Ising chain of four spins with a mode that stretches two bonds

With Pauli matrices X, Y, Z, and no cut-off on the quanta, whose energy is the unit,
H = h + a†a + gV(a + a†), g = 0.6,
h = 0.25(X₁ + X₂ + X₃ + X₄) + 0.5(Z₁Z₂ + Z₂Z₃ + Z₃Z₄),
V = Z₁Z₂ + Z₃Z₄.
Enclose the lowest energy E.

Bounds are rounded outwards (lower ones down, upper ones up). Gaps come from the printed numbers.

h has the lowest level −1.714. With |A|² = A†A, dropping |a + gV|² leaves h − 0.36V² ≥ −3.039, where
V² = 2 + 2Z₁Z₂Z₃Z₄.
The bound ignores the commutators
C = [h, V] = −0.5i(Y₁Z₂ + Z₁Y₂ + Y₃Z₄ + Z₃Y₄),
D = [V, C] = −X₁ − X₂ − X₃ − X₄,
C†C = 1 + 0.5(X₁X₂ + X₃X₄) + 0.5(Y₁Z₂Y₃Z₄ + Y₁Z₂Z₃Y₄ + Z₁Y₂Y₃Z₄ + Z₁Y₂Z₃Y₄).

Eigenstates have ⟨[H, Va]⟩ = ⟨(C − V)a − gV²⟩ = 0. Adding cg times this and its adjoint turns the square into |a + g(1 − c)V − gcC|², and leaves h − g²[(1 + c²)V² − c(1 − c)D + c²C†C]. Its lowest level, a lower bound on E for any c, is at least −3.034 at c = 0.02, −3.032 at 0.03, −3.029 at 0.05, −3.031 at 0.1 and −3.044 at 0.15 (near the best of eleven values tried, 10 ms in all). For c = 0.05 the operator is
h − 0.3609V² + 0.0171D − 0.0009C†C = −0.7227 + 0.2329(X₁ + X₂ + X₃ + X₄) − 0.00045(X₁X₂ + X₃X₄) + 0.5(Z₁Z₂ + Z₂Z₃ + Z₃Z₄) − 0.00045(Y₁Z₂Y₃Z₄ + Y₁Z₂Z₃Y₄ + Z₁Y₂Y₃Z₄ + Z₁Y₂Z₃Y₄) − 0.7218Z₁Z₂Z₃Z₄.

The adiabatic bound works with the coordinate q = (a + a†)/2 instead. The zero-point energy of an oscillator of frequency κ gives a†a ≥ (1 − κ²)q² − (1 − κ)/2, and what is left can be minimized at each q. The lowest level of h + 1.2qV is concave in q, so it lies above its chords, and its slope is at most 2.4 in size. At q = −1.4, −1.2, …, 1.4 it is at least −2.959, −2.502, −2.059, −1.65, −1.326, −1.209, −1.369, −1.714, −2.132, −2.577, −3.035, −3.501, −3.97, −4.442, −4.915. With κ = 0.15 the worst piece is −1.604 − 2.365q + 0.9775q² − 0.425, at q ≈ 1.210, so E ≥ −3.460. A finer and wider grid gives −3.459 at κ = 0.15, and a coherent state at q = 1.2 gives E ≤ −3.001.

Ritz gives −2.413 with 1 quantum, −2.744 with 2, −2.969 with 4 and −3.00678 with 8. From below, E ≥ x if every 16×16 pivot Fₙ = h + n − x − (n + 1)g²VFₙ₊₁⁻¹V is positive, where a completed square shows Fₙ ≥ n/2 for large n. With that and Ritz at 21 quanta, E is in [−3.0068959, −3.0068958] (40 ms). Relative to the shift from h's level (≈ 1.29) the gaps are 2.5% (square), 1.7% (commutator) and 35% (adiabatic).

uncertified means | h | V² | D | C†C
lowest level at c = 0 | −1.65 | 3.85 | 0.88 | 1.12
at c = 0.05 | −1.64 | 3.87 | 0.80 | 1.11
Ritz state, with ⟨a†a⟩ ≈ 1.4 | −1.61 | 3.92 | 0.57 | 1.14

As g varies, with the lower bounds on the left:
g | square | commutator (c) | adiabatic (κ) | E | coherent state
0.15 | −1.790 | −1.788 (0.15) | −1.991 (0.75) | [−1.783, −1.782] | −1.776
0.3 | −2.028 | −2.020 (0.1) | −2.348 (0.45) | [−2.005, −2.004] | −1.993
0.45 | −2.441 | −2.431 (0.1) | −2.825 (0.3) | [−2.409, −2.408] | −2.399
0.6 | −3.039 | −3.029 (0.05) | −3.459 (0.15) | [−3.007, −3.006] | −3.001
0.9 | −4.799 | −4.791 (0.03) | −5.255 (0.1) | [−4.775, −4.774] | −4.772
1.2 | −7.297 | −7.292 (0.02) | −7.770 (0.05) | [−7.281, −7.280] | −7.279